Order of two Bloch levels at M in a tetragonal lattice with space group P4₂/mnm

A particle in the infinite continuum has H = −∇² + V, with

V = 0.1 C₁ − 0.4 C₂
C₁ = cos x cos z + cos y cos z
C₂ = sin x sin y cos z

The coordinates are the phases bᵢ·r of the cell's reciprocal basis, so ∇² = ∂x² + ∂y² + 0.25∂z², with energies in units of ħ²b₁²/2m. Reciprocal vectors G = (h, j, l) have integer entries, and |G|² = h² + j² + 0.25l².

At Bloch vector k = (1/2, 1/2, 0), sector A is even under (x, y, z) → (x, y, −z) and (y, x, z), and odd under (−y, −x, z). Sector B is even under (−y, −x, z), and odd under (x, y, −z) and (−x, −y, z). Bound their lowest levels, E_A and E_B, and Δ = E_B − E_A.

Bounds are rounded outwards (lower ones down, upper ones up). Percentages, and bounds on Δ for this V, come from the printed numbers.

Term by term V ≥ −(0.1×2 + 0.4×1) = −0.6, and subdividing the cell proves V ≥ v = −0.426.

Sector A has symmetrized waves of kinetic energy 0.5, 0.75, 1.5, …, of which twelve are needed.

function | kinetic energy t | mean square
f₁ = sin(x/2 + y/2) | 0.5 | 1/2
f₂ = sin(x/2 + y/2) cos z | 0.75 | 1/4
f₃ = sin(x/2 + y/2) cos 2z | 1.5 | 1/4
f₄ = sin(3x/2 + y/2) + sin(x/2 + 3y/2) | 2.5 | 1
f₅ = sin(3x/2 − y/2) − sin(x/2 − 3y/2) | 2.5 | 1
f₆ = sin(3x/2 + y/2) cos z + sin(x/2 + 3y/2) cos z | 2.75 | 1/2
f₇ = sin(3x/2 − y/2) cos z − sin(x/2 − 3y/2) cos z | 2.75 | 1/2
f₈ = sin(3x/2 + y/2) cos 2z + sin(x/2 + 3y/2) cos 2z | 3.5 | 1/2
f₉ = sin(3x/2 − y/2) cos 2z − sin(x/2 − 3y/2) cos 2z | 3.5 | 1/2
f₁₀ = sin(3x/2 + 3y/2) | 4.5 | 1/2
f₁₁ = sin(3x/2 + 3y/2) cos z | 4.75 | 1/4
f₁₂ = sin(3x/2 + 3y/2) cos 2z | 5.5 | 1/4

C₁f₁ = (1/2) f₆
C₂f₁ = (1/4) f₂ + (1/4) f₇ − (1/4) f₁₁
Vf₁ = −0.1 f₂ + 0.05 f₆ − 0.1 f₇ + 0.1 f₁₁
C₁f₂ = (1/4) f₄ + (1/4) f₈
C₂f₂ = (1/8) f₁ + (1/8) f₃ + (1/8) f₅ + (1/8) f₉ − (1/8) f₁₀ − (1/8) f₁₂
Vf₂ = −0.05 f₁ − 0.05 f₃ + 0.025 f₄ − 0.05 f₅ + 0.025 f₈ − 0.05 f₉ + 0.05 f₁₀ + 0.05 f₁₂

So f₁ has energy θ = 0.5, and squared couplings (after normalization) w₂ = 0.1²/2 = 0.005, w₆ = 0.05² = 0.0025, w₇ = 0.1² = 0.01 and w₁₁ = 0.1²/2 = 0.005. Orthogonal to f₁ and f₂, H ≥ t + v ≥ 1.5 − 0.426 = 1.074. So E = 0.472 is a lower bound if the Schur complement of H − E on f₁ and f₂ is nonnegative. Each other function lowers that by at most the product of its couplings over t + v − E, which leaves 1/2 × [[a, b], [b, c]], with
a = 0.028 − 0.0125/1.852 − 0.005/3.852 ≥ 0.0199
c = 0.139 − 0.00125/0.602 − 0.00625/1.602 − 0.003125/2.602 − 0.0025/3.602 − 0.00125/4.602 ≥ 0.1308
b = −0.05
As a > 0 and ac ≥ b², E_A ≥ 0.472. From above, f₁ + u f₂ has energy (0.5 − 0.1 u + 0.375 u²)/(1 + 0.5 u²), and u = 0.37 gives E_A ≤ 0.482.

Sector B starts at t = 0.75, 1.5, 2.75, …, of which twelve are needed.

function | t | mean square
g₁ = sin(x/2 − y/2) sin z | 0.75 | 1/4
g₂ = sin(x/2 − y/2) sin 2z | 1.5 | 1/4
g₃ = sin(3x/2 + y/2) sin z − sin(x/2 + 3y/2) sin z | 2.75 | 1/2
g₄ = sin(3x/2 − y/2) sin z + sin(x/2 − 3y/2) sin z | 2.75 | 1/2
g₅ = sin(x/2 − y/2) sin 3z | 2.75 | 1/4
g₆ = sin(3x/2 + y/2) sin 2z − sin(x/2 + 3y/2) sin 2z | 3.5 | 1/2
g₇ = sin(3x/2 − y/2) sin 2z + sin(x/2 − 3y/2) sin 2z | 3.5 | 1/2
g₈ = sin(3x/2 + y/2) sin 3z − sin(x/2 + 3y/2) sin 3z | 4.75 | 1/2
g₉ = sin(3x/2 − y/2) sin 3z + sin(x/2 − 3y/2) sin 3z | 4.75 | 1/2
g₁₀ = sin(3x/2 − 3y/2) sin z | 4.75 | 1/4
g₁₁ = sin(3x/2 − 3y/2) sin 2z | 5.5 | 1/4
g₁₂ = sin(3x/2 − 3y/2) sin 3z | 6.75 | 1/4

C₁g₁ = (1/4) g₇
C₂g₁ = −(1/8) g₂ − (1/8) g₆ + (1/8) g₁₁
Vg₁ = 0.05 g₂ + 0.05 g₆ + 0.025 g₇ − 0.05 g₁₁
C₁g₂ = (1/4) g₄ + (1/4) g₉
C₂g₂ = −(1/8) g₁ − (1/8) g₃ − (1/8) g₅ − (1/8) g₈ + (1/8) g₁₀ + (1/8) g₁₂
Vg₂ = 0.05 g₁ + 0.05 g₃ + 0.025 g₄ + 0.05 g₅ + 0.05 g₈ + 0.025 g₉ − 0.05 g₁₀ − 0.05 g₁₂

Here θ = 0.75, and w₂ = 0.05² = 0.0025, w₆ = 0.05²×2 = 0.005, w₇ = 0.025²×2 = 0.00125 and w₁₁ = 0.05² = 0.0025. Keeping g₁ and g₂, with E = 0.7433 below 2.75 − 0.426:
a = 0.0067 − 0.00625/2.3307 − 0.0025/4.3307 ≥ 0.00344
c = 0.7567 − 0.00875/1.5807 − 0.00875/3.5807 − 0.0025/5.5807 ≥ 0.74827
b = 0.05
As a > 0 and ac ≥ b², E_B ≥ 0.7433. From above, g₁ + u g₂ has energy (0.75 + 0.1 u + 1.5 u²)/(1 + u²), and u = −0.066 gives E_B ≤ 0.7467.

So far 0.2613 ≤ Δ ≤ 0.2747, which already puts A lower. Now let P project on a sector's n functions of least kinetic energy, listed above or not. Ritz's upper bound ignores the rest. Schur's lower bound keeps the couplings to them, but lowers V to −0.426 among them. Aronszajn's lowers W = V + 0.426 ≥ 0 to WP(PWP)⁻¹PW, and also bounds the second level, which Temple's inequality needs.

sector | n | Ritz (upper) | Schur | Aronszajn | Temple | (upper − best lower)/splitting | time
A | 1 | 0.50 | 0.29 | 0.30 | −0.74 | 74% | 4 ms
A | 3 | 0.4813 | 0.4727 | 0.4730 | 0.4134 | 3.1% | 5 ms
A | 8 | 0.4755 | 0.4738 | 0.4738 | 0.4547 | 0.63% | 5 ms
A | 20 | 0.4740324 | 0.4740260 | 0.4740261 | 0.4738677 | 0.0023% | 6 ms
A | 45 | 0.47402651 | 0.47402633 | 0.47402633 | 0.47401890 | 6.7×10⁻⁵% | 9 ms
B | 1 | 0.750 | 0.739 | 0.739 | 0.716 | 4.1% | 4 ms
B | 5 | 0.7467 | 0.7433 | 0.7434 | 0.7348 | 1.2% | 4 ms
B | 11 | 0.74437 | 0.74378 | 0.74378 | 0.74101 | 0.22% | 4 ms
B | 27 | 0.74383882 | 0.74383846 | 0.74383846 | 0.74383427 | 0.00013% | 6 ms

Hence 0.26981195 ≤ Δ ≤ 0.26981249, and A is lower. Among all the levels at this k (uncertified), E_A is shared by bands 3 and 4 and E_B is shared by bands 7 and 8.

First-order perturbation theory gives Δ = 0.25. Second order gives 0.5 − 0.005/0.25 − 0.0125/2.25 − 0.005/4.25 ≈ 0.473268 for A, which is provably too low, by about 0.28% of |Δ|. For B it gives 0.75 − 0.0025/0.75 − 0.00625/2.75 − 0.0025/4.75 ≈ 0.743868, which is provably too high, by about 0.011% of |Δ|.

With λV in place of V, the two unrounded second-order sums predict Δ ≈ 0.25 + 0.0206 λ².

λ | predicted | certified Δ
−1 | 0.271 | [0.269, 0.270]
0.25 | 0.251 | [0.251, 0.252]
0.5 | 0.255 | [0.255, 0.256]
1 | 0.271 | [0.269, 0.270]
2 | 0.332 | [0.322, 0.323]
4 | 0.580 | [0.486, 0.487]